The transverse-field Ising model on a polyhedron of 12 triangles and 3 quadrilaterals, at Γ = 1

With Pauli matrices on 11 sites, H = C − Γ Σ Xᵢ and C = Σ J ZᵢZⱼ over 24 bonds:
J = 2 on 4–5, 5–6, 5–7
J = 1 on the path 7–8–…–11, 1–2, 1–6, 1–8, 2–3, 2–4, 2–6, 2–11, 3–4, 3–10, 4–10, 6–8, 7–9, 7–10, 8–11
J = −1 on 4–6, 4–7, 6–7
Bound the lowest energy E₀.

Bounds are rounded outwards (lower ones down, upper ones up), and the values g(b) are rounded down before they are summed. Errors come from the printed bounds.

C is least, −21, in 2 configurations, such as {2,5,8,10} down, which frustrates 1–6, 3–4, 7–9. So −21 − 11×1 = −32 ≤ E₀ ≤ −21. Give each site half of its bonds' energy, of size at most ½Σ|J|. Xᵢ anticommutes with that, so E₀ ≥ −4×√(1² + 1.5²) − 3×√(1² + 2.5²) − √(1² + 3²) − 3×√(1² + 3.5²) ≥ −29.372. That ignores frustration. Sharing out only 0.5C, and bounding the rest by C's minimum, E₀ ≥ −0.5×21 − 4×√(1² + 0.75²) − 3×√(1² + 1.25²) − √(1² + 1.5²) − 3×√(1² + 1.75²) ≥ −28.152.

No off-diagonal element is positive, so E₀ ≥ min Hψ/ψ over configurations, for any ψ > 0 (Barta). Take ψ = r^(C/2) with r = 0.704. If flipping site i raises C by 2bᵢ, then Hψ/ψ = Σ g(bᵢ) with g(b) = −b/2 − 0.704ᵇ, which is at least −3.586 at b = 7, −3.122 at 6, −2.673 at 5, −1.849 at 3, −1.496 at 2, −1.204 at 1, −0.921 at −1, −1.018 at −2, −1.367 at −3, −3.283 at −5, −5.215 at −6, −8.168 at −7. The worst configuration at 8 of the 20 values of C:
C | configurations | down spins of the worst | Hψ/ψ
−21 | 2 | {2,5,8,10} | g(6) + 6g(5) + g(3) + 3g(1) ≥ −24.621
−19 | 6 | {1,2,5,8,10} | g(7) + g(6) + 3g(5) + 3g(3) + 2g(1) + g(−1) ≥ −23.603
−17 | 6 | {1,2,3,5,8,10} | 2g(7) + g(6) + g(5) + 3g(3) + 2g(1) + 2g(−1) ≥ −22.764
−9 | 72 | {2,8,10} | 3g(5) + g(3) + 6g(1) + g(−6) ≥ −22.307
−5 | 144 | {2,3,4,5,8,10} | g(5) + 3g(3) + g(2) + 4g(1) + g(−3) + g(−7) ≥ −24.067
−1 | 300 | {1…5,8,9,10} | 2g(5) + g(3) + g(2) + g(1) + 4g(−1) + g(−3) + g(−7) ≥ −23.114
5 | 156 | {4,6} | 2g(5) + g(2) + 3g(−1) + 4g(−3) + g(−7) ≥ −23.241
21 | 2 | {} | 7g(−3) + 3g(−5) + g(−6) ≥ −24.633
The other 12 values of C give at least −23.501, so Barta's bound is E₀ ≥ −24.633.

The eigenvector certifies −23.14191 ≤ E₀ ≤ −23.14190. It has mean X ≈ 0.36, and weight ≈ 0.54 on the 2 minima of C. Optimized Barta and Rayleigh bounds, with sizes counted after symmetry, and errors from that upper end relative to the 2.1419 that it gains below −21:
  log ψ ∝ C (1 parameter): −24.621 (69%) and −22.624 (24%)
  a weight per bond (6 parameters): −23.612 (22%) and −22.973 (7.9%)
  + ZᵢZⱼ at distance 2 (14 parameters): −23.281 (6.5%) and −23.089 (2.5%)
  + all ZᵢZⱼ (16 parameters): −23.269 (5.9%) and −23.093 (2.3%)
  + any function of each bᵢ (27 parameters, 0.2 s): −23.160 (0.85%) and −23.1328 (0.42%)
Minimizing ⟨H⟩ subject only to ⟨O†O⟩ ≥ 0 needs no enumeration. It gives −23.423 (13%; 53 moments) with O spanned by 1 and single Paulis, −23.423 (13%; 130 moments) with bond ZZ too and −23.1477 (0.27%; 899 moments, 1 s) with all bond strings.

The two simple lower bounds at other fields, each retuned, with wC shared out among the sites and the rest bounded by C's minimum:
Γ | w | anticommutation ≥ | r | Barta ≥ | E₀ ≤
0.25 | 0.15 | −22.81 | 0.561 | −21.56 | −21.14
3 | 1 | −43.21 | 0.855 | −39.98 | −36.79
10 | 1 | −113.60 | 0.9513 | −112.31 | −110.87